⁹Be in Elliott's model with Majorana exchange and spin–orbit coupling: Casimir bounds

⁹Be is modelled as two protons and three neutrons in the p shell, a finite basis of three oscillator orbitals, outside ⁴He. In MeV,
H = −0.1 Q·Q − M − Σl·s,
where Q = Σ √(16π/5) r²Y₂ is Elliott's quadrupole operator within the shell (oscillator length 1), M sums the exchange of positions over all pairs, and Σl·s is the spin–orbit coupling. Bound the ground-state energy E.

Bounds are rounded outwards (lower ones down, upper ones up). Gaps come from the printed numbers.

E is at least the sum of the terms' separate minima, which group theory bounds. Q·Q = 4C − 3L(L + 1) ≤ 4C, with the SU(3) Casimir C = λ² + μ² + λμ + 3λ + 3μ. The orbital symmetry is a Young diagram of 5 boxes, with at most four columns (for the four spin–isospin states). Its greatest C comes from giving its rows to orbitals (n_z, n_x, n_y) in an extreme order, with λ = Σ(n_z − n_x) and μ = Σ(n_x − n_y). For [4 1],
4·(1,0,0) + (0,1,0) = (4, 1, 0), so (λ, μ) = (3, 1) and C = 25.
M is fixed by the diagram, as pairs in a row minus pairs in a column: 6 − 1 = 5.
The four diagrams are:
diagram | quanta | (λ, μ) | C | M | −0.4 C − M
[4 1] | (4, 1, 0) | (3, 1) | 25 | 5 | −15
[3 2] | 3·(1,0,0) + 2·(0,1,0) = (3, 2, 0) | (1, 2) | 16 | 2 | −8.4
[3 1 1] | 3·(1,0,0) + (0,1,0) + (0,0,1) = (3, 1, 1) | (2, 0) | 10 | 0 | −4
[2 2 1] | 2·(1,0,0) + 2·(0,1,0) + (0,0,1) = (2, 2, 1) | (0, 1) | 4 | −2 | 0.4

Next, l·s is 1/2 in p3/2 and −1 in p1/2. Filling in that order with protons and with neutrons, Σl·s ≤ [2·(1/2)] + [3·(1/2)] = 5/2. Together, E ≥ −15 − 1·(5/2) = −17.5 MeV.

The density-matrix conditions DQG (⟨O†O⟩ ≥ 0 for O quadratic in the nucleon operators) and T1, T2 (⟨O†O + OO†⟩ ≥ 0 for cubic O), averaged over isospin with ⟨T²⟩ ≥ 3/4, treat the terms together. The caps Q·Q ≤ 100, M ≤ 5 and Σl·s ≤ 5/2 can be added to them. Gaps to the best upper bound are shares of the quadrupole energy's cap, 10 MeV, and the relaxations' means are uncertified.
method | bound | gap | ⟨Q·Q⟩ | ⟨M⟩ | ⟨Σl·s⟩ | time
separate minima | ≥ −17.50 | 24% | – | – | – | –
DQG | ≥ −18.67 | 36% | 116.03 | 6.35 | 0.71 | 30 ms
DQG, caps | ≥ −16.81 | 17% | 98.21 | 5.00 | 1.99 | 30 ms
DQG, T1, T2 | ≥ −16.00 | 9.2% | 97.12 | 4.87 | 1.41 | 70 ms
DQG, T1, T2, caps | ≥ −16.00 | 9.2% | 97.12 | 4.87 | 1.41 | 70 ms
Hartree–Fock | ≤ −13.39 | – | 74.68 | 4.86 | 1.06 | 60 ms
diagonalization | ≤ −15.08 | – | 91.10 | 4.89 | 1.08 | 8 ms

The DQG optimum exceeds Q·Q's cap by 16.03 and M's cap by 1.35. Adding one cap alone raises its bound to −17.32 for Q·Q and −16.81 for M, and the other changes nothing to these digits. With T1 and T2, the caps add nothing to these digits. In the best trial state, the terms fall short of their caps by 0.1·(100 − 91.10) ≈ 0.89 MeV (Q·Q), 1·(5 − 4.89) ≈ 0.11 MeV (M) and 1·(2.5 − 1.08) ≈ 1.42 MeV (Σl·s). In all, −16.00 ≤ E ≤ −15.08 MeV, with the lower bound from the row for DQG, T1 and T2, whose own certificate isn't printed. Any other diagram raises the separate minima by at least 6.6, and E is at most 2.42 above them, so the ground state has weight at least 1 − 2.42/6.6 ≥ 0.63 in [4 1].